Contact forces on a line: energy bounds for AAB, AAAB, AAAAB and AAAAAB with masses 3 : 1

Particles on a continuous line, at zero total momentum, have H = Σpᵢ²/2mᵢ − Σgᵢⱼ δ(xᵢ − xⱼ), with ħ = 1, masses m_A = 3 and m_B = 1, and couplings g_AA = 2 and g_AB = 1. Like particles are bosons. Bound the bottom E of the spectrum of AAB, AAAB, AAAAB and AAAAAB, and test its stability.

Bounds given as decimals are rounded outwards (lower ones down, upper ones up), and decimal values of ε down. Percentages come from the printed numbers.

Pairs. If the kinetic energy is shared out as Σaᵢⱼpᵢⱼ², with pᵢⱼ conjugate to xᵢ − xⱼ, each attractive pair contributes at least −g²/4a. With μ the reduced mass, the naive a = 1/[2μ(N − 1)], for N particles, drops the pairs' overall motion, and Hall and Post's a = (mᵢ + mⱼ)/(2μΣm) does not. Their optimized version also mixes spectators' momenta into each pᵢⱼ (particles are numbered alphabetically). Percentages are gaps to the best upper bound, relative to its size.
For AAB, the attractive pairs AA and AB get a = (1/6, 1/3) and E ≥ −6 + 2 × (−3/4) = −15/2 (71%), or a = (2/7, 8/21) and E ≥ −7/2 + 2 × (−21/32) = −77/16 (10%). With p₁₂ = (p₁ − p₂)/2 and p₁₃ = (p₁ − p₃)/2 + (3/8)p₂, the shares can be a = (0.3229, 0.3318), rounded down, and E ≥ −4.604 (5.2%).
For AAAB, the attractive pairs AA and AB get a = (1/9, 2/9) and E ≥ 3 × (−9) + 3 × (−9/8) = −243/8 (102%), or a = (1/5, 4/15) and E ≥ 3 × (−5) + 3 × (−15/16) = −285/16 (19%). With p₁₂ = (p₁ − p₂)/2 and p₁₄ = (p₁ − p₄)/2 + (3/8)(p₂ + p₃), the shares can be a = (0.21763, 0.22038), rounded down, and E ≥ −17.19 (15%).
For AAAAB, the attractive pairs AA and AB get a = (1/12, 1/6) and E ≥ 6 × (−12) + 4 × (−3/2) = −78 (121%), or a = (2/13, 8/39) and E ≥ 6 × (−13/2) + 4 × (−39/32) = −351/8 (24%). With p₁₂ = (p₁ − p₂)/2 and p₁₅ = (p₁ − p₅)/2 + (3/8)(p₂ + p₃ + p₄), the shares can be a = (0.16409, 0.16488), rounded down, and E ≥ −42.64 (21%).
For AAAAAB, the attractive pairs AA and AB get a = (1/15, 2/15) and E ≥ 10 × (−15) + 5 × (−15/8) = −1275/8 (134%), or a = (1/8, 1/6) and E ≥ 10 × (−8) + 5 × (−3/2) = −175/2 (28%). With p₁₂ = (p₁ − p₂)/2 and p₁₆ = (p₁ − p₆)/2 + (3/8)(p₂ + p₃ + p₄ + p₅), the shares can be a = (0.13168, 0.13168), rounded down, and E ≥ −85.44 (25%).

Orderings. Cut space into the orderings of the particles, and split each contact's g into shares y and y′ for the two orderings that meet there. In one ordering, give the particles numbers u that step up by y from left to right. Completing the squares |∂ᵢΨ + 2mᵢuᵢΨ|², with Σmu shifted to 0, absorbs those shares and leaves the energy ε = −2[Σmu² − (Σmu)²/Σm], so E ≥ min ε. One choice is y = g/2. Another is Barta's, 2mᵢuᵢ = −∂ᵢ ln ψ for ψ = exp(−Σκᵢⱼ|xᵢ − xⱼ|) with κ = μg, and then ε is ψ's local energy. Mirror images are counted together.
For AAB, κ = 3 (AA) and 3/4 (AB).
ordering | ε for y = g/2 | 2mu from ψ | its ε
AAB | −33/7 | −15/4, 9/4, 3/2 | −69/16
ABA | −3 | −15/4, 0, 15/4 | −75/16
Halving is limited by AAB, where u = (0, 1, 3/2) and E ≥ −2[21/4 − (9/2)²/7] = −33/7 (7.7%). Barta's choice is limited by ABA, and gives E ≥ −75/16 (7.1%).
For AAAB, κ = 3 (AA) and 3/4 (AB).
ordering | ε for y = g/2 | 2mu from ψ | its ε
AAAB | −321/20 | −27/4, −3/4, 21/4, 9/4 | −237/16
AABA | −249/20 | −27/4, −3/4, 3/4, 27/4 | −249/16
Halving is limited by AAAB, where u = (0, 1, 2, 5/2) and E ≥ −2[85/4 − (23/2)²/10] = −321/20 (7.0%). Barta's choice is limited by AABA, and gives E ≥ −249/16 (3.7%).
For AAAAB, κ = 3 (AA) and 3/4 (AB).
ordering | ε for y = g/2 | 2mu from ψ | its ε
AAAAB | −486/13 | −39/4, −15/4, 9/4, 33/4, 3 | −279/8
AAABA | −414/13 | −39/4, −15/4, 9/4, 3/2, 39/4 | −36
AABAA | −30 | −39/4, −15/4, 0, 15/4, 39/4 | −291/8
Halving is limited by AAAAB, where u = (0, 1, 2, 3, 7/2) and E ≥ −2[217/4 − (43/2)²/13] = −486/13 (6.0%). Barta's choice is limited by AABAA, and gives E ≥ −291/8 (3.2%).
For AAAAAB, κ = 3 (AA) and 3/4 (AB).
ordering | ε for y = g/2 | 2mu from ψ | its ε
AAAAAB | −2295/32 | −51/4, −27/4, −3/4, 21/4, 45/4, 15/4 | −135/2
AAAABA | −2055/32 | −51/4, −27/4, −3/4, 21/4, 9/4, 51/4 | −69
AAABAA | −1935/32 | −51/4, −27/4, −3/4, 3/4, 27/4, 51/4 | −279/4
Halving is limited by AAAAAB, where u = (0, 1, 2, 3, 4, 9/2) and E ≥ −2[441/4 − (69/2)²/16] = −2295/32 (5.3%). Barta's choice is limited by AAABAA, and gives E ≥ −279/4 (2.4%).

Best shares. Maximizing min ε, with y + y′ ≥ g at each contact, is a convex problem, whose solution is rounded here. The last column compares its multipliers with the orderings' probabilities in the best one-term trial state shown below, each rounded so that they add up to 1. For AAB:
ordering | y | ε | probability
AAB | 1, 0.396 | −4.377 | 0.825 / 0.833
ABA | 0.604, 0.604 | −4.378 | 0.175 / 0.167
So E ≥ −4.378, and with six decimals in y, E ≥ −4.37654 (0.017%, 0.05 s).
For AAAB:
ordering | y | ε | probability
AAAB | 1, 1, 0.292 | −15.01 | 0.739 / 0.744
AABA | 1, 0.5, 0.708 | −15.01 | 0.261 / 0.256
So E ≥ −15.01, and with six decimals in y, E ≥ −15.0043 (0.013%, 0.01 s).
For AAAAB:
ordering | y | ε | probability
AAAAB | 1, 1, 1, 0.188 | −35.27 | 0.684 / 0.697
AAABA | 1, 1, 0.396, 0.812 | −35.26 | 0.223 / 0.214
AABAA | 1, 0.604, 0.604, 1 | −35.26 | 0.093 / 0.089
So E ≥ −35.27, and with six decimals in y, E ≥ −35.2581 (0.0082%, 0.02 s).
For AAAAAB:
ordering | y | ε | probability
AAAAAB | 1, 1, 1, 1, 0.083 | −68.14 | 0.644 / 0.658
AAAABA | 1, 1, 1, 0.292, 0.917 | −68.16 | 0.201 / 0.193
AAABAA | 1, 1, 0.5, 0.708, 1 | −68.13 | 0.155 / 0.149
So E ≥ −68.16, and with six decimals in y, E ≥ −68.1381 (0.0063%, 0.02 s).

Upper bounds. The state exp(−Σ c × gap between neighbours) is continuous if each rate c depends only on the two groups that the gap separates, and an ordering then has weight Π1/c, as does its mirror image.
For AAB, ψ has c = 15/4 (A|AB) and 3/2 (B|AA), and the weighted mean of its ε gives E ≤ −35/8. A sum of six such terms gives −4.37578 (0.3 s).
For AAAB, ψ has c = 27/4 (A|AAB), 9/4 (B|AAA) and 15/2 (AA|AB), and the weighted mean of its ε gives E ≤ −15. Rates (6.7, 2.3, 7.5) give −15.0016, and a sum of six such terms gives −15.0024 (0.2 s).
For AAAAB, ψ has c = 39/4 (A|AAAB), 3 (B|AAAA), 27/2 (AA|AAB) and 45/4 (AB|AAA), and the weighted mean of its ε gives E ≤ −141/4. A sum of six such terms gives −35.2552 (0.3 s).
For AAAAAB, ψ has c = 51/4 (A|AAAAB), 15/4 (B|AAAAA), 39/2 (AA|AAAB), 15 (AB|AAAA) and 81/4 (AAA|AAB), and the weighted mean of its ε gives E ≤ −545/8. A sum of six such terms gives −68.1338 (0.2 s).

Result. The same method bounds the fragments, whose energies are the break-up thresholds. For AAB, −4.37654 ≤ E ≤ −4.37578. The thresholds obey E(AA) ≥ −3 and E(AB) ≥ −3/8, so AAB is stable by at least 1.3. For AAAB, −15.0043 ≤ E ≤ −15.0024. The thresholds obey E(AAA) ≥ −12.0000, E(AAB) ≥ −4.3766 and E(AB) + E(AA) ≥ −3.3750, so AAAB is stable by at least 3.0. For AAAAB, −35.2581 ≤ E ≤ −35.2552. The thresholds obey E(AAAA) ≥ −30.0000, E(AAAB) ≥ −15.0043, E(AAA) + E(AB) ≥ −12.3750 and E(AAB) + E(AA) ≥ −7.3766, so AAAAB is stable by at least 5.2. For AAAAAB, −68.1381 ≤ E ≤ −68.1338. The thresholds obey E(AAAAA) ≥ −60.0000, E(AAAAB) ≥ −35.2581, E(AAAA) + E(AB) ≥ −30.3750 and E(AAAB) + E(AA) ≥ −18.0043, and the rest are no lower than the last, so AAAAAB is stable by at least 8.1.